# A lower bound from sets of anticommuting Pauli strings: one C–O π bond of cyclobutanone

Cyclobutanone (C₄H₆O, SMILES O=C1CCC1, with its heavy atoms numbered from the left). Bond lengths in Å: O–C2 1.20. We keep 2 electrons in 2 localized RHF/6-31G orbitals, and freeze the other 36. Filled in the mean field: 1 = π(O–C2). Empty: 2 = π*(O–C2).

H = Σ h_pq E_pq + ½ Σ (pq|rs) (E_pq E_rs − δ_qr E_ps), where E_pq = a†_p↑ a_q↑ + a†_p↓ a_q↓. It is defined by these rounded integrals, in units of 10 millihartree, with h_pq = h_qp and (pq|rs) = (qp|rs) = (rs|pq). Any others are zero.
h11 = −110, h22 = −64, h12 = −10
(11|11) = 58, (11|22) = 52, (22|22) = 56
(12|12) = 16
(11|12) = 10, (22|12) = −1

Proved bounds are rounded outwards, and the gaps between them come from the printed numbers. Means, estimates and other approximate numbers below are rounded one at a time, so a list of them can miss its exact total in the last digit, and one that shows as zero may just be small. The bounds and gains that are used to compare choices come from unrounded coefficients, so a proof with rounded ones can differ from them. Choices that are combined are tuned again together, so their gains do not simply add.

The aim is to bound the lowest energy E with one up and one down electron from below, mainly by using which terms of H anticommute.

## Pauli strings

Give each spin orbital a qubit, and write a string as its 2 up qubits, a dot and its 2 down qubits. The Jordan–Wigner mapping turns an occupation into (1 − Z)/2, and a hop a†_p a_q + a†_q a_p into (XZ…ZX + YZ…ZY)/2, running from p to q. With fixed numbers of up and down electrons, exchanging X and Y in a half that has an even number of each, as all of ours do, leaves a string's mean unchanged, and so does exchanging the two halves, in a ground state that is even or odd under reversing all spins. So we may add up the coefficients of such equivalent strings, and later use whichever of them is convenient. Then E is the mean, in that ground state, of
−101.5 + 37 ZI·II − 8 IZ·II + 18 ZZ·II + 14.5 ZI·ZI + 26 ZI·IZ + 14 IZ·IZ − 11 XX·II − 10 XX·ZI + XX·IZ + 16 XX·XX

Each string P has P² = 1, so 1 ± P = (1 ± P)²/2 is a square. Bounding every string by itself gives E ≥ −101.5 − 155.5 = −257.

## A trial state

H is small enough to diagonalize numerically, so we use the ground state and its energy to choose a short trial state, allowing up to nine configurations and 36 determinants in all. For an upper bound, mix these configurations, where |20⟩ means a†_1↑ a†_1↓ acting on the vacuum, and so on:
φ1 = |20⟩
φ2 = |02⟩
The determinant |20⟩ has the energy −2·110 + 58 = −162. By the Slater–Condon rules, the lower triangle of ⟨φi|H + 162|φj⟩ is
φ1: 0
φ2: 16, 90
Take ψ = 20 φ1 − 3 φ2. Then ⟨ψ|H + 162|ψ⟩ = −1110 and ⟨ψ|ψ⟩ = 409, so E ≤ −162 − 1110/409 ≤ −164.71.

## Using the numbers of electrons

A term c P wastes |c| + c ⟨P⟩, which we work out, like the later slacks and sums of squares, from unrounded means. In ψ, the strings with only Z waste about 59.0, and the others waste 33.3. But the numbers of electrons are fixed, so
M↑ = ZI·II + IZ·II
is zero. So we can add ½ (M B + B M) for any B, which is the product M B without the pairs of strings that anticommute. Each string in B adds its coefficient to all its products with a single Z, so it can reduce several of them at once. We can also subtract a product (1 ± P)(1 ± P′) of commuting strings, which is a square, and wastes little if one factor nearly vanishes in ψ. We let B have a constant, each single Z and each hop with a nonzero (pq|rr), and allow every product in which P and P′ are single Z, or are ZZ that share a Z. We expect good multiples to cancel the strings whose signs are wrong for ψ, and to leave large ones with the right sign, as the next step will need those. To find the multiples, we don't use ψ, but look ahead, and tune them for a high bound together with sets of anticommuting strings of any size, with a small penalty on the products. We keep those multiples throughout, though others may suit single strings or pairs better. With multiples that were tuned numerically, together with anticommuting sets, adding
M↑ (−12.75 II·ZI − 13.25 II·IZ)
and subtracting
1.75(1 + ZI·II)(1 + II·ZI) + 0.75(1 − IZ·II)(1 − II·IZ)
leaves the constant −104 and these strings.

| string | coefficient | mean in ψ |
| --- | --- | --- |
| ZI·II | 33.5 | −0.96 |
| IZ·II | −6.5 | 0.96 |
| ZZ·II | 18 | −1.00 |
| XX·II | −11 | 0.00 |
| XX·ZI | −10 | 0.00 |
| XX·IZ | 1 | 0.00 |
| XX·XX | 16 | −0.29 |

The products waste about 0.2. Now the strings with only Z waste about 1.8 and the others 33.3, and bounding each by itself gives E ≥ −104 − 96 = −200.

## Pairs of anticommuting strings

Two strings anticommute when the number of places at which they have different letters, neither of them I, is odd. If all the strings in A = Σ c P anticommute with each other, their cross terms cancel and A² = Σ c². So for any r ≥ √(Σ c²), r + A ≥ (r + A)²/2r ≥ 0, and the whole set costs r in place of Σ |c|. We take r to be that root, rounded up. A small term x that joins a large term z then adds only about x²/2z. So we expect a string whose mean is small to do best with a partner that is large and already has the right sign. A large string can be divided among several sets, and it is best divided in proportion to the sizes of its partners.

Searching numerically through the twelve inequivalent pairs for the best bound, and then dropping any that add little, gives these.

| set | r | slack in ψ |
| --- | --- | --- |
| 11.9 ZI·II − 11 XX·II | 16.21 | 4.83 |
| 4.3 ZI·II − 4 XX·ZI | 5.88 | 1.77 |
| −6.5 IZ·II − 6 XX·ZI | 8.85 | 2.64 |
| 17.3 ZI·II + 16 XX·XX | 23.57 | 2.34 |

That leaves, outside any set,
18 ZZ·II + XX·IZ
whose sizes add up to 19, with a slack of about 1.00 in ψ.
Hence E ≥ −104 − 16.21 − 5.88 − 8.85 − 23.57 − 19 = −177.51.

## Larger sets

The same square shows that the means of anticommuting strings obey the uncertainty relation Σ ⟨P⟩² ≤ 1. The bound above, with its best shares, would be reached if each string had the mean −c/r of its set, or ±1 outside any set. A larger set can help only if those means break the relation. Repeat the numerical search, with sets of any size. Its result includes two larger sets. The table has those, and for comparison two random sets, cut to their three largest strings. The last column is what each would add alone to the pairs' bound (computed, not proved).

| source | strings | means that reach the bound | their sum of squares | the same sum in ψ | gain |
| --- | --- | --- | --- | --- | --- |
| the search | ZI·II, XX·ZI, XX·XX | −0.73, 0.68, −0.68 | 1.46 | 1.00 | 3.5 |
| the search | IZ·II, XX·IZ, XX·XX | 0.73, −1.00, −0.68 | 2.00 | 1.00 | 0.9 |
| random | ZI·II, XX·IZ, XX·XX | −0.73, −1.00, −0.68 | 2.00 | 1.00 | 1.0 |
| random | IZ·II, XX·ZI, XX·XX | 0.73, 0.68, −0.68 | 1.46 | 1.00 | 2.0 |

In full, that search gives these sets.

| set | r | slack in ψ |
| --- | --- | --- |
| 13.7 ZI·II − 11 XX·II | 17.57 | 4.47 |
| 19.8 ZI·II − 10 XX·ZI + 12.3 XX·XX | 25.37 | 2.83 |
| −6.5 IZ·II + XX·IZ + 3.7 XX·XX | 7.55 | 0.25 |

That leaves, outside any set,
18 ZZ·II
whose sizes add up to 18, with a slack of about 0.00 in ψ.
Hence E ≥ −104 − 17.57 − 25.37 − 7.55 − 18 = −172.49.

## Result

So −172.49 ≤ E ≤ −164.71 is proved for this Hamiltonian. The window is 7.78 wide (about 78 millihartree). Diagonalizing in floating point gives E ≈ −164.88, which isn't part of the proof.

# The same method for 4 electrons in 4 orbitals of triplet borole

Triplet borole (C₄H₅B, SMILES B1C=CC=C1, with its heavy atoms numbered from the left). Bond lengths in Å: B–C2, B–C5 1.53; C5–H10 1.08. We keep 4 electrons in 4 localized ROHF/6-31G* orbitals of the triplet, and freeze the other 30. Filled in the mean field: 1 = σ(C5–H10). Half filled: 2 = p(B) − p(C3) + p(C5), 3 = p(B) + p(C2) − p(C4). Empty: 4 = σ*(C5–H10). Only the repulsion integrals that round to at least 30 millihartree in size are kept, and the mean field of the others is included in h.

H = Σ h_pq E_pq + ½ Σ (pq|rs) (E_pq E_rs − δ_qr E_ps), where E_pq = a†_p↑ a_q↑ + a†_p↓ a_q↓. It is defined by these rounded integrals, in units of 10 millihartree, with h_pq = h_qp and (pq|rs) = (qp|rs) = (rs|pq). Any others are zero.
h11 = −196, h22 = −133, h33 = −98, h44 = −104, h14 = −11, h23 = 2
(11|11) = 70, (11|22) = 37, (11|33) = 20, (11|44) = 65, (22|22) = 39, (22|33) = 26, (22|44) = 37, (33|33) = 39, (33|44) = 20, (44|44) = 66
(14|14) = 16
(22|14) = 8, (33|14) = 3

The aim is to bound the lowest energy E with two up and two down electrons from below, mainly by using which terms of H anticommute.

## Pauli strings

Give each spin orbital a qubit, and write a string as its 4 up qubits, a dot and its 4 down qubits. With fixed numbers of up and down electrons, exchanging X and Y in a half that has an even number of each, as all of ours do, leaves a string's mean unchanged, and so does exchanging the two halves, in a ground state that is even or odd under reversing all spins. So we may add up the coefficients of such equivalent strings, and later use whichever of them is convenient. Then E is the mean, in that ground state, of
−280.5 + 47 ZIII·IIII + 13.5 IZII·IIII + 12.5 IIZI·IIII − 43 IIIZ·IIII + 18.5 ZZII·IIII + 10 ZIZI·IIII + 24.5 ZIIZ·IIII + 17.5 ZIII·ZIII + 18.5 ZIII·IZII + 10 ZIII·IIZI + 32.5 ZIII·IIIZ + 13 IZZI·IIII + 18.5 IZIZ·IIII + 9.75 IZII·IZII + 13 IZII·IIZI + 18.5 IZII·IIIZ + 10 IIZZ·IIII + 9.75 IIZI·IIZI + 10 IIZI·IIIZ + 16.5 IIIZ·IIIZ − 3 XZIX·IIII − 8 XIZX·IIII − 8 XZZX·IZII − 3 XZZX·IIZI + 4 IXXI·IIII + 16 XZZX·XZZX

Bounding every string by itself gives E ≥ −280.5 − 408.5 = −689.

## A trial state

H is small enough to diagonalize numerically, so we use the ground state and its energy to choose a short trial state, allowing up to nine configurations and 36 determinants in all. For an upper bound, mix these configurations, where |2↑↓0⟩ means a†_1↑ a†_1↓ a†_2↑ a†_3↓ acting on the vacuum, and so on:
φ1 = |2↑↓0⟩ − |2↓↑0⟩
φ2 = |0↑↓2⟩ − |0↓↑2⟩
φ3 = |2200⟩
φ4 = |2020⟩
The determinant |2↑↓0⟩ has the energy −2·196 − 133 − 98 + 70 + 2·37 + 2·20 + 26 = −413. By the Slater–Condon rules, the lower triangle of ⟨φi|H + 413|φj⟩ is
φ1: 0
φ2: 32, 360
φ3: 4, 0, 12
φ4: 4, 0, 0, 14
Take ψ = 10 φ1 − φ2 − 3 φ3 − 2 φ4. Then ⟨ψ|H + 413|ψ⟩ = −516 and ⟨ψ|ψ⟩ = 215, so E ≤ −413 − 516/215 ≤ −415.40.

## Using the numbers of electrons

A term c P wastes |c| + c ⟨P⟩, which we work out, like the later slacks and sums of squares, from unrounded means. In ψ, the strings with only Z waste about 236.4, and the others waste 37.2. But the numbers of electrons are fixed, so
M↑ = ZIII·IIII + IZII·IIII + IIZI·IIII + IIIZ·IIII
is zero. So we can add ½ (M B + B M) for any B, which is the product M B without the pairs of strings that anticommute. With multiples that were tuned numerically, together with anticommuting sets, adding
M↑ (−12.5 − 9.75 ZIII·IIII − 8.75 IZII·IIII − 0.25 IIZI·IIII − 9.75 IIIZ·IIII − 9.75 IIII·ZIII − 8.75 IIII·IZII − 0.25 IIII·IIZI − 9.75 IIII·IIIZ + 3 XZZX·IIII)
and subtracting
4.5(1 + ZIII·IIII)(1 + IIII·ZIII) + 0.5(1 + IZII·IIII)(1 + IIII·IZII) + 5(1 − IIIZ·IIII)(1 − IIII·IIIZ) + 3.25(1 + ZIIZ·IIII)(1 + ZIII·ZIII) + 1.75(1 + ZIIZ·IIII)(1 + ZIII·IIIZ) + 3.75(1 + IZZI·IIII)(1 + IZII·IIZI)
leaves the constant −327.75 and these strings.

| string | coefficient | mean in ψ |
| --- | --- | --- |
| ZIII·IIII | 25.5 | −0.98 |
| IIIZ·IIII | −45.5 | 0.98 |
| ZIII·IIIZ | 8 | −1.00 |
| IZZI·IIII | 0.25 | −1.00 |
| IZII·IZII | 0.5 | −0.88 |
| IZII·IIZI | 0.25 | 0.88 |
| IIZI·IIZI | 5.75 | −0.88 |
| XIZX·IIII | −5 | 0.00 |
| XZZX·IZII | −8 | 0.00 |
| XZZX·IIZI | −3 | 0.00 |
| IXXI·IIII | 4 | −0.47 |
| XZZX·XZZX | 16 | −0.19 |

The products waste about 0.4. Now the strings with only Z waste about 2.5 and the others 31.2, and bounding each by itself gives E ≥ −327.75 − 121.75 = −449.5.

## Pairs of anticommuting strings

Searching numerically through the 17 inequivalent pairs for the best bound, and then dropping any that add little, gives these.

| set | r | slack in ψ |
| --- | --- | --- |
| 8 ZIII·IIIZ − 5 XIZX·IIII | 9.44 | 1.44 |
| −21 IIIZ·IIII − 8 XZZX·IZII | 22.48 | 1.87 |
| −7.9 IIIZ·IIII − 3 XZZX·IIZI | 8.46 | 0.71 |
| 5.75 IIZI·IIZI + 4 IXXI·IIII | 7.01 | 0.09 |
| 25.5 ZIII·IIII + 9.7 XZZX·XZZX | 27.29 | 0.46 |
| −16.6 IIIZ·IIII + 6.3 XZZX·XZZX | 17.76 | 0.30 |

That leaves, outside any set,
0.25 IZZI·IIII + 0.5 IZII·IZII + 0.25 IZII·IIZI
whose sizes add up to 1, with a slack of about 0.53 in ψ.
Hence E ≥ −327.75 − 9.44 − 22.48 − 8.46 − 7.01 − 27.29 − 17.76 − 1 = −421.19.

## Result

So −421.19 ≤ E ≤ −415.40 is proved for this Hamiltonian. The window is 5.79 wide (about 58 millihartree). Diagonalizing in floating point gives E ≈ −415.58, which isn't part of the proof.

# The same method for 4 electrons in 4 orbitals of triplet borole with its C5–H10 bond stretched to 1.55 Å

Triplet borole (C₄H₅B, SMILES B1C=CC=C1, with its heavy atoms numbered from the left), with its C5–H10 bond stretched from 1.08 to 1.55 Å. Bond lengths in Å: B–C2, B–C5 1.53. We keep 4 electrons in 4 localized ROHF/6-31G* orbitals of the triplet, and freeze the other 30. Filled in the mean field: 1 = σ(C5–H10). Half filled: 2 = p(B) − p(C3) + p(C5), 3 = p(B) + p(C2) − p(C4). Empty: 4 = σ*(C5–H10). Only the repulsion integrals that round to at least 30 millihartree in size are kept, and the mean field of the others is included in h.

H = Σ h_pq E_pq + ½ Σ (pq|rs) (E_pq E_rs − δ_qr E_ps), where E_pq = a†_p↑ a_q↑ + a†_p↓ a_q↓. It is defined by these rounded integrals, in units of 10 millihartree, with h_pq = h_qp and (pq|rs) = (qp|rs) = (rs|pq). Any others are zero.
h11 = −157, h22 = −125, h33 = −96, h44 = −116, h14 = −13, h23 = 2
(11|11) = 55, (11|22) = 33, (11|33) = 19, (11|44) = 55, (22|22) = 39, (22|33) = 26, (22|44) = 35, (33|33) = 39, (33|44) = 19, (44|44) = 58
(14|14) = 16
(22|14) = 9, (33|14) = 4

The aim is to bound the lowest energy E with two up and two down electrons from below, mainly by using which terms of H anticommute.

## Pauli strings

Give each spin orbital a qubit, and write a string as its 4 up qubits, a dot and its 4 down qubits. With fixed numbers of up and down electrons, exchanging X and Y in a half that has an even number of each, as all of ours do, leaves a string's mean unchanged, and so does exchanging the two halves, in a ground state that is even or odd under reversing all spins. So we may add up the coefficients of such equivalent strings, and later use whichever of them is convenient. Then E is the mean, in that ground state, of
−267.25 + 30.5 ZIII·IIII + 11.5 IZII·IIII + 12.5 IIZI·IIII − 14 IIIZ·IIII + 16.5 ZZII·IIII + 9.5 ZIZI·IIII + 19.5 ZIIZ·IIII + 13.75 ZIII·ZIII + 16.5 ZIII·IZII + 9.5 ZIII·IIZI + 27.5 ZIII·IIIZ + 13 IZZI·IIII + 17.5 IZIZ·IIII + 9.75 IZII·IZII + 13 IZII·IIZI + 17.5 IZII·IIIZ + 9.5 IIZZ·IIII + 9.75 IIZI·IIZI + 9.5 IIZI·IIIZ + 14.5 IIIZ·IIIZ − 4 XZIX·IIII − 9 XIZX·IIII − 9 XZZX·IZII − 4 XZZX·IIZI + 4 IXXI·IIII + 16 XZZX·XZZX

Bounding every string by itself gives E ≥ −267.25 − 341.25 = −608.5.

## A trial state

H is small enough to diagonalize numerically, so we use the ground state and its energy to choose a short trial state, allowing up to nine configurations and 36 determinants in all. For an upper bound, mix these configurations, where |2↑↓0⟩ means a†_1↑ a†_1↓ a†_2↑ a†_3↓ acting on the vacuum, and so on:
φ1 = |2↑↓0⟩ − |2↓↑0⟩
φ2 = |0↑↓2⟩ − |0↓↑2⟩
φ3 = |2200⟩
φ4 = |2020⟩
φ5 = |0202⟩
The determinant |2↑↓0⟩ has the energy −2·157 − 125 − 96 + 55 + 2·33 + 2·19 + 26 = −350. By the Slater–Condon rules, the lower triangle of ⟨φi|H + 350|φj⟩ is
φ1: 0
φ2: 32, 178
φ3: 4, 0, 12
φ4: 4, 0, 0, 14
φ5: 0, 4, 16, 0, 105
Take ψ = 50 φ1 − 9 φ2 − 15 φ3 − 11 φ4 + 3 φ5. Then ⟨ψ|H + 350|ψ⟩ = −21099 and ⟨ψ|ψ⟩ = 5517, so E ≤ −350 − 21099/5517 ≤ −353.82.

## Using the numbers of electrons

A term c P wastes |c| + c ⟨P⟩, which we work out, like the later slacks and sums of squares, from unrounded means. In ψ, the strings with only Z waste about 216.1, and the others waste 38.6. But the numbers of electrons are fixed, so
M↑ = ZIII·IIII + IZII·IIII + IIZI·IIII + IIIZ·IIII
is zero. So we can add ½ (M B + B M) for any B, which is the product M B without the pairs of strings that anticommute. With multiples that were tuned numerically, together with anticommuting sets, adding
M↑ (−11.5 − 7.5 ZIII·IIII − 9 IZII·IIII − 1.5 IIZI·IIII − 8.5 IIIZ·IIII − 7.75 IIII·ZIII − 8.75 IIII·IZII − 1.75 IIII·IIZI − 8.75 IIII·IIIZ + 4 XZZX·IIII)
and subtracting
0.5(1 + ZIII·IIII)(1 + IIZI·IIII) + 2.75(1 + ZIII·IIII)(1 + IIII·ZIII) + 0.5(1 + IIZI·IIII)(1 − IIII·IIIZ) + 5.5(1 − IIIZ·IIII)(1 − IIII·IIIZ) + 3(1 + ZIIZ·IIII)(1 + ZIII·ZIII) + 0.25(1 + ZIIZ·IIII)(1 + ZIII·IIIZ) + 0.25(1 + IZZI·IIII)(1 + IZII·IZII) + 2.25(1 + IZZI·IIII)(1 + IZII·IIZI) + 0.5(1 − IIZZ·IIII)(1 + IIZI·IIZI)
leaves the constant −309.25 and these strings.

| string | coefficient | mean in ψ |
| --- | --- | --- |
| ZIII·IIII | 13 | −0.94 |
| IIIZ·IIII | −14 | 0.94 |
| ZIIZ·IIII | 0.25 | −1.00 |
| ZIII·ZIII | 0.25 | 1.00 |
| ZIII·IIIZ | 7.75 | −1.00 |
| IZII·IZII | 0.75 | −0.87 |
| IIZI·IIZI | 5.25 | −0.87 |
| XIZX·IIII | −5 | 0.00 |
| XZZX·IZII | −9 | 0.00 |
| XZZX·IIZI | −4 | 0.00 |
| IXXI·IIII | 4 | −0.48 |
| XZZX·XZZX | 16 | −0.34 |

The products waste about 1.1. Now the strings with only Z waste about 2.9 and the others 30.6, and bounding each by itself gives E ≥ −309.25 − 79.25 = −388.5.

## Pairs of anticommuting strings

Searching numerically through the 19 inequivalent pairs for the best bound, and then dropping any that add little, gives these.

| set | r | slack in ψ |
| --- | --- | --- |
| 4.35 ZIII·IIIZ − 5 XIZX·IIII | 6.63 | 2.28 |
| −9.7 IIIZ·IIII − 9 XZZX·IZII | 13.24 | 4.14 |
| 3.4 ZIII·IIIZ − 4 XZZX·IIZI | 5.25 | 1.85 |
| 5.25 IIZI·IIZI + 4 IXXI·IIII | 6.61 | 0.11 |
| 13 ZIII·IIII + 12 XZZX·XZZX | 17.7 | 1.39 |
| −4.3 IIIZ·IIII + 4 XZZX·XZZX | 5.88 | 0.48 |

That leaves, outside any set,
0.25 ZIIZ·IIII + 0.25 ZIII·ZIII + 0.75 IZII·IZII
whose sizes add up to 1.25, with a slack of about 0.60 in ψ.
Hence E ≥ −309.25 − 6.63 − 13.24 − 5.25 − 6.61 − 17.7 − 5.88 − 1.25 = −365.81.

## Result

So −365.81 ≤ E ≤ −353.82 is proved for this Hamiltonian. The window is 11.99 wide (about 120 millihartree). Diagonalizing in floating point gives E ≈ −353.96, which isn't part of the proof.

# The same method for 4 electrons in 4 orbitals of triplet borole with its C5–H10 bond stretched to 2.80 Å

Triplet borole (C₄H₅B, SMILES B1C=CC=C1, with its heavy atoms numbered from the left), with its C5–H10 bond stretched from 1.08 to 2.80 Å. Bond lengths in Å: B–C2, B–C5 1.53. We keep 4 electrons in 4 localized ROHF/6-31G* orbitals of the triplet, and freeze the other 30. Filled in the mean field: 1 = σ(C5–H10). Half filled: 2 = p(B) − p(C3) + p(C5), 3 = p(B) + p(C2) − p(C4). Empty: 4 = σ*(C5–H10). Only the repulsion integrals that round to at least 30 millihartree in size are kept, and the mean field of the others is included in h.

H = Σ h_pq E_pq + ½ Σ (pq|rs) (E_pq E_rs − δ_qr E_ps), where E_pq = a†_p↑ a_q↑ + a†_p↓ a_q↓. It is defined by these rounded integrals, in units of 10 millihartree, with h_pq = h_qp and (pq|rs) = (qp|rs) = (rs|pq). Any others are zero.
h11 = −112, h22 = −114, h33 = −94, h44 = −107, h14 = −17, h23 = 2
(11|11) = 39, (11|22) = 26, (11|33) = 16, (11|44) = 40, (22|22) = 40, (22|33) = 26, (22|44) = 32, (33|33) = 39, (33|44) = 19, (44|44) = 46
(14|14) = 18
(22|14) = 12, (33|14) = 5, (44|14) = 3

The aim is to bound the lowest energy E with two up and two down electrons from below, mainly by using which terms of H anticommute.

## Pauli strings

Give each spin orbital a qubit, and write a string as its 4 up qubits, a dot and its 4 down qubits. With fixed numbers of up and down electrons, exchanging X and Y in a half that has an even number of each, as all of ours do, leaves a string's mean unchanged, and so does exchanging the two halves, in a ground state that is even or odd under reversing all spins. So we may add up the coefficients of such equivalent strings, and later use whichever of them is convenient. Then E is the mean, in that ground state, of
−236 + 19.5 ZIII·IIII + 10 IZII·IIII + 13.5 IIZI·IIII + 2 IIIZ·IIII + 13 ZZII·IIII + 8 ZIZI·IIII + 11 ZIIZ·IIII + 9.75 ZIII·ZIII + 13 ZIII·IZII + 8 ZIII·IIZI + 20 ZIII·IIIZ + 13 IZZI·IIII + 16 IZIZ·IIII + 10 IZII·IZII + 13 IZII·IIZI + 16 IZII·IIIZ + 9.5 IIZZ·IIII + 9.75 IIZI·IIZI + 9.5 IIZI·IIIZ + 11.5 IIIZ·IIIZ − 5 XZIX·IIII − 12 XIZX·IIII + 3 XZZX·IIII − 12 XZZX·IZII − 5 XZZX·IIZI − 3 XZZX·IIIZ + 4 IXXI·IIII + 18 XZZX·XZZX

Bounding every string by itself gives E ≥ −236 − 298 = −534.

## A trial state

H is small enough to diagonalize numerically, so we use the ground state and its energy to choose a short trial state, allowing up to nine configurations and 36 determinants in all. For an upper bound, mix these configurations, where |2↑↓0⟩ means a†_1↑ a†_1↓ a†_2↑ a†_3↓ acting on the vacuum, and so on:
φ1 = |2↑↓0⟩ − |2↓↑0⟩
φ2 = |0↑↓2⟩ − |0↓↑2⟩
φ3 = |2020⟩
φ4 = |0022⟩
φ5 = |2200⟩
φ6 = |0202⟩
The determinant |2↑↓0⟩ has the energy −2·112 − 114 − 94 + 39 + 2·26 + 2·16 + 26 = −283. By the Slater–Condon rules, the lower triangle of ⟨φi|H + 283|φj⟩ is
φ1: 0
φ2: 36, 70
φ3: 4, 0, 13
φ4: 0, 4, 18, 42
φ5: 4, 0, 0, 0, 14
φ6: 0, 4, 0, 0, 18, 55
Take ψ = 20 φ1 − 8 φ2 − 6 φ3 + 3 φ4 − 5 φ5 + 2 φ6. Then ⟨ψ|H + 283|ψ⟩ = −8712 and ⟨ψ|ψ⟩ = 1002, so E ≤ −283 − 8712/1002 ≤ −291.69.

## Using the numbers of electrons

A term c P wastes |c| + c ⟨P⟩, which we work out, like the later slacks and sums of squares, from unrounded means. In ψ, the strings with only Z waste about 194.9, and the others waste 47.4. But the numbers of electrons are fixed, so
M↑ = ZIII·IIII + IZII·IIII + IIZI·IIII + IIIZ·IIII
is zero. So we can add ½ (M B + B M) for any B, which is the product M B without the pairs of strings that anticommute. With multiples that were tuned numerically, together with anticommuting sets, adding
M↑ (−10 − 3.25 ZIII·IIII − 9.75 IZII·IIII − 3.25 IIZI·IIII − 6.25 IIIZ·IIII − 6.75 IIII·ZIII − 9.75 IIII·IZII − 3.25 IIII·IIZI − 6.25 IIII·IIIZ + 5 XZZX·IIII + 5 IIII·XZZX)
and subtracting
3(1 + ZIII·IIII)(1 + IIII·ZIII) + 1.75(1 + IIZI·IIII)(1 + IIII·IIZI) + 3.75(1 − IIIZ·IIII)(1 − IIII·IIIZ) + 1.25(1 + ZIIZ·IIII)(1 + ZIII·IIIZ)
leaves the constant −268.25 and these strings.

| string | coefficient | mean in ψ |
| --- | --- | --- |
| ZIII·IIII | 3.5 | −0.72 |
| IIIZ·IIII | −0.5 | 0.72 |
| ZIZI·IIII | 1.5 | 0.01 |
| ZIIZ·IIII | 0.25 | −1.00 |
| ZIII·IZII | −3.5 | −0.01 |
| ZIII·IIZI | −2 | 0.01 |
| ZIII·IIIZ | 5.75 | −1.00 |
| IZII·IZII | 0.25 | −0.85 |
| IIZI·IIZI | 4.75 | −0.85 |
| IIIZ·IIIZ | 0.25 | 1.00 |
| XIZX·IIII | −7 | 0.00 |
| XZZX·IIII | 3 | 0.00 |
| XZZX·ZIII | 5 | 0.00 |
| XZZX·IZII | −7 | 0.00 |
| XZZX·IIIZ | 2 | 0.00 |
| IXXI·IIII | 4 | −0.52 |
| XZZX·XZZX | 18 | −0.69 |

The products waste about 4.0. Now the strings with only Z waste about 9.4 and the others 31.4, and bounding each by itself gives E ≥ −268.25 − 68.25 = −336.5.

## Pairs of anticommuting strings

Searching numerically through the 55 inequivalent pairs for the best bound, and then dropping any that add little, gives these.

| set | r | slack in ψ |
| --- | --- | --- |
| 1.7 ZIII·IIIZ + 3 XZZX·IIII | 3.45 | 1.75 |
| 4.75 IIZI·IIZI + 4 IXXI·IIII | 6.21 | 0.09 |
| −7 XIZX·IIII + 5 ZIII·XZZX | 8.61 | 8.61 |
| 4.05 ZIII·IIIZ − 7 IZII·XZZX | 8.09 | 4.04 |
| 3.5 ZIII·IIII + 5 XZZX·XZZX | 6.11 | 0.12 |
| 1.5 ZIZI·IIII + 2.2 XZZX·XZZX | 2.67 | 1.15 |
| −3.5 ZIII·IZII + 5 XZZX·XZZX | 6.11 | 2.66 |
| −2 ZIII·IIZI + 2.9 XZZX·XZZX | 3.53 | 1.50 |
| 2 XZZX·IIIZ + 2.9 XZZX·XZZX | 3.53 | 1.52 |

That leaves, outside any set,
−0.5 IIIZ·IIII + 0.25 ZIIZ·IIII + 0.25 IZII·IZII + 0.25 IIIZ·IIIZ
whose sizes add up to 1.25, with a slack of about 0.68 in ψ.
Hence E ≥ −268.25 − 3.45 − 6.21 − 8.61 − 8.09 − 6.11 − 2.67 − 6.11 − 3.53 − 3.53 − 1.25 = −317.81.

## Larger sets

Repeat the numerical search, with sets of any size. Its result includes seven larger sets. The table has the three with the largest r, and for comparison four random sets, cut to their three largest strings. The last column is what each would add alone to the pairs' bound (computed, not proved).

| source | strings | means that reach the bound | their sum of squares | the same sum in ψ | gain |
| --- | --- | --- | --- | --- | --- |
| the search | ZIII·IIII, XZZX·ZIII, XZZX·XZZX | −0.57, −0.58, −0.82 | 1.34 | 1.00 | 0.7 |
| the search | ZIII·IIIZ, XIZX·IIII, ZIII·XZZX | −0.50, 0.81, −0.58 | 1.25 | 1.00 | 0.7 |
| the search | ZIII·IZII, XZZX·IZII, IIII·IXXI | 0.57, 0.87, −0.64 | 1.49 | 0.27 | 0.5 |
| random | ZIZI·IIII, XIZX·IIII, IXXI·IIII | −0.57, 0.81, −0.64 | 1.40 | 0.27 | 0.3 |
| random | ZIII·IIZI, XZZX·IZII, IIII·IXXI | 0.57, 0.87, −0.64 | 1.49 | 0.27 | 0.5 |
| random | ZIII·IIZI, XZZX·IIIZ, XZZX·XZZX | 0.57, −0.57, −0.82 | 1.33 | 0.48 | 0.6 |
| random | IIIZ·IIIZ, XZZX·ZIII, IZII·XZZX | −1.00, −0.58, 0.87 | 2.09 | 1.00 | 0.2 |

In full, that search gives these sets.

| set | r | slack in ψ |
| --- | --- | --- |
| 4.75 IIZI·IIZI + 1.5 IXXI·IIII | 4.99 | 0.16 |
| 4.05 ZIII·IIIZ − 7 XIZX·IIII + 1.7 ZIII·XZZX | 8.27 | 4.22 |
| 1.7 ZIII·IIIZ + 3 XZZX·IIII + 0.7 ZIII·XZZX | 3.52 | 1.82 |
| −3.5 ZIII·IZII − 7 XZZX·IZII + 2.5 IIII·IXXI | 8.22 | 6.94 |
| 3.5 ZIII·IIII + 1.8 XZZX·ZIII + 8.1 XZZX·XZZX | 9.01 | 0.87 |
| 1.5 ZIZI·IIII + 0.8 XZZX·ZIII + 3.4 XZZX·XZZX | 3.81 | 1.46 |
| −0.5 IIIZ·IIII + 0.4 XZZX·IIIZ + 1.3 XZZX·XZZX | 1.45 | 0.19 |
| −2 ZIII·IIZI + 1.6 XZZX·IIIZ + 5.2 XZZX·XZZX | 5.8 | 2.18 |

That leaves, outside any set,
0.25 ZIIZ·IIII + 0.25 IZII·IZII + 0.25 IIIZ·IIIZ
whose sizes add up to 0.75, with a slack of about 0.54 in ψ.
Hence E ≥ −268.25 − 4.99 − 8.27 − 3.52 − 8.22 − 9.01 − 3.81 − 1.45 − 5.8 − 0.75 = −314.07.

## Result

So −314.07 ≤ E ≤ −291.69 is proved for this Hamiltonian. The window is 22.38 wide (about 224 millihartree). Diagonalizing in floating point gives E ≈ −291.83, which isn't part of the proof.

# The same method for one C–O σ bond and one lone pair of methoxyamine with its H4–C–O–N dihedral at 180°

Methoxyamine (CH₅NO, SMILES CON), with its H4–C–O–N dihedral at 180°. Bond lengths in Å: C–O 1.41. We keep 4 electrons in 3 localized RHF/6-31G orbitals, and freeze the other 22. Filled in the mean field: 1 = σ(C–O), 2 = p(O). Empty: 3 = σ*(C–O).

H = Σ h_pq E_pq + ½ Σ (pq|rs) (E_pq E_rs − δ_qr E_ps), where E_pq = a†_p↑ a_q↑ + a†_p↓ a_q↓. It is defined by these rounded integrals, in units of 5 millihartree, with h_pq = h_qp and (pq|rs) = (qp|rs) = (rs|pq). Any others are zero.
h11 = −607, h22 = −505, h33 = −345, h13 = 87
(11|11) = 164, (11|22) = 130, (11|33) = 137, (22|22) = 156, (22|33) = 109, (33|33) = 131
(12|12) = 12, (13|13) = 35, (23|23) = 5
(11|13) = −22, (22|13) = −36, (33|13) = −6
(12|23) = −6

The aim is to bound the lowest energy E with two up and two down electrons from below, mainly by using which terms of H anticommute.

## Pauli strings

Give each spin orbital a qubit, and write a string as its 3 up qubits, a dot and its 3 down qubits. With fixed numbers of up and down electrons, exchanging X and Y in a half that has an even number of each, as all of ours do, leaves a string's mean unchanged, and so does exchanging the two halves, in a ground state that is even or odd under reversing all spins. So we may add up the coefficients of such equivalent strings, and later use whichever of them is convenient. Then E is the mean, in that ground state, of
−994.25 + 281.5 ZII·III + 196.5 IZI·III + 53.5 IIZ·III + 59 ZZI·III + 51 ZIZ·III + 41 ZII·ZII + 65 ZII·IZI + 68.5 ZII·IIZ + 52 IZZ·III + 39 IZI·IZI + 54.5 IZI·IIZ + 32.75 IIZ·IIZ + 30 XIX·III + 80 XZX·III + 22 XZX·ZII + 36 XZX·IZI + 6 XZX·IIZ + 12 XXI·XXI − 12 XXI·IXX + 35 XZX·XZX + 5 IXX·IXX

Bounding every string by itself gives E ≥ −994.25 − 1232.25 = −2226.5.

## A trial state

H is small enough to diagonalize numerically, so we use the ground state and its energy to choose a short trial state, allowing up to nine configurations and 36 determinants in all. For an upper bound, mix these configurations, where |220⟩ means a†_1↑ a†_1↓ a†_2↑ a†_2↓ acting on the vacuum, and so on:
φ1 = |220⟩
φ2 = |022⟩
The determinant |220⟩ has the energy −2·607 − 2·505 + 164 + 156 + 4·130 − 2·12 = −1408. By the Slater–Condon rules, the lower triangle of ⟨φi|H + 1408|φj⟩ is
φ1: 0
φ2: 35, 421
Take ψ = 50 φ1 − 4 φ2. Then ⟨ψ|H + 1408|ψ⟩ = −7264 and ⟨ψ|ψ⟩ = 2516, so E ≤ −1408 − 7264/2516 ≤ −1410.88.

## Using the numbers of electrons

A term c P wastes |c| + c ⟨P⟩, which we work out, like the later slacks and sums of squares, from unrounded means. In ψ, the strings with only Z waste about 583.2, and the others waste 232.4. But the numbers of electrons are fixed, so
M↑ = 1 + ZII·III + IZI·III + IIZ·III
is zero. So we can add ½ (M B + B M) for any B, which is the product M B without the pairs of strings that anticommute. With multiples that were tuned numerically, together with anticommuting sets, adding
M↑ (−23.25 − 37.75 ZII·III − 21.25 IZI·III − 13.25 IIZ·III − 41 III·ZII − 27 III·IZI − 27.5 III·IIZ − 30.25 XZX·III − 36 III·XZX)
and subtracting
12(1 + IZI·III)(1 + III·IZI) + 5.25(1 − IIZ·III)(1 − III·IIZ)
leaves the constant −1107 and these strings.

| string | coefficient | mean in ψ |
| --- | --- | --- |
| ZII·III | 179.5 | −0.99 |
| IZI·III | 101 | −1.00 |
| ZII·IZI | −3 | 0.99 |
| IZZ·III | 17.5 | −0.99 |
| XIX·III | −0.25 | 0.00 |
| XZX·III | 13.75 | 0.00 |
| XZX·ZII | −14 | 0.00 |
| XZX·IIZ | −30 | 0.00 |
| XXI·XXI | 12 | 0.00 |
| XXI·IXX | −12 | 0.00 |
| XZX·XZX | 35 | −0.16 |
| IXX·IXX | 5 | 0.00 |

The products waste about 0.1. Now the strings with only Z waste about 2.5 and the others 116.4, and bounding each by itself gives E ≥ −1107 − 423 = −1530.

## Pairs of anticommuting strings

Searching numerically through the 49 inequivalent pairs for the best bound, and then dropping any that add little, gives these.

| set | r | slack in ψ |
| --- | --- | --- |
| 29.2 ZII·III + 13.75 XZX·III | 32.28 | 3.45 |
| 29.7 ZII·III − 14 XZX·ZII | 32.84 | 3.52 |
| 63.8 ZII·III − 30 XZX·IIZ | 70.51 | 7.52 |
| 41.8 IZI·III + 12 XXI·XXI | 43.49 | 1.69 |
| 41.8 IZI·III − 12 XXI·IYY | 43.49 | 1.69 |
| 56.8 ZII·III + 26.8 XZX·XZX | 62.81 | 2.47 |
| 17.5 IZZ·III + 8.2 XZX·XZX | 19.33 | 0.75 |
| 17.4 IZI·III + 5 IYY·IXX | 18.11 | 0.71 |

That leaves, outside any set,
−3 ZII·IZI − 0.25 XIX·III
whose sizes add up to 3.25, with a slack of about 0.29 in ψ.
Hence E ≥ −1107 − 32.28 − 32.84 − 70.51 − 43.49 − 43.49 − 62.81 − 19.33 − 18.11 − 3.25 = −1433.11.

## Larger sets

Repeat the numerical search, with sets of any size. Its result includes five larger sets. The table has the three with the largest r, and for comparison four random sets, cut to their three largest strings. The last column is what each would add alone to the pairs' bound (computed, not proved).

| source | strings | means that reach the bound | their sum of squares | the same sum in ψ | gain |
| --- | --- | --- | --- | --- | --- |
| the search | ZII·III, XZX·IIZ, XXI·XXI, YYI·IYY, XZX·YZY | −0.90, 0.43, −0.28, 0.28, −0.43 | 1.33 | 1.00 | 9.7 |
| the search | IZI·III, XXI·XXI, XXI·IYY, IYY·YYI, IYY·IXX | −0.96, −0.28, 0.28, 0.28, −0.28 | 1.23 | 1.00 | 2.9 |
| the search | ZII·III, XZX·ZII, YYI·XXI, XXI·IYY, XZX·XZX | −0.90, 0.43, −0.28, 0.28, −0.43 | 1.33 | 1.00 | 6.9 |
| random | ZII·III, YYI·XXI, YYI·IYY | −0.90, −0.28, 0.28 | 0.97 | 0.97 | 0.0 |
| random | IZZ·III, XZX·ZII, XZX·XZX | −0.90, 0.43, −0.43 | 1.18 | 1.00 | 1.7 |
| random | IZZ·III, XZX·IIZ, XZX·YZY | −0.90, 0.43, −0.43 | 1.18 | 1.00 | 1.7 |
| random | IIZ·XZX, YYI·XXI, IYY·IYY | 0.43, −0.28, −0.28 | 0.33 | 0.00 | 0.0 |

In full, that search gives these sets.

| set | r | slack in ψ |
| --- | --- | --- |
| 21.2 ZII·III + 7.55 XZX·III + 0.9 XXI·XXI − 0.7 XXI·IYY | 22.54 | 1.61 |
| 17.5 IZZ·III + 6.2 XZX·III + 0.7 XXI·XXI − 0.5 XXI·IYY | 18.59 | 1.31 |
| 50.4 ZII·III − 14 XZX·ZII + 2.1 YYI·XXI − 1.6 XXI·IYY + 11.1 XZX·XZX | 53.54 | 2.02 |
| 107.9 ZII·III − 30 XZX·IIZ + 4.4 XXI·XXI − 3.2 YYI·IYY + 23.9 XZX·YZY | 114.65 | 4.32 |
| 101 IZI·III + 3.9 XXI·XXI − 3 XXI·IYY − 3 IYY·YYI + 5 IYY·IXX | 101.29 | 0.29 |

That leaves, outside any set,
−3 ZII·IZI − 0.25 XIX·III
whose sizes add up to 3.25, with a slack of about 0.29 in ψ.
Hence E ≥ −1107 − 22.54 − 18.59 − 53.54 − 114.65 − 101.29 − 3.25 = −1420.86.

## Result

So −1420.86 ≤ E ≤ −1410.88 is proved for this Hamiltonian. The window is 9.98 wide (about 50 millihartree). Diagonalizing in floating point gives E ≈ −1410.99, which isn't part of the proof.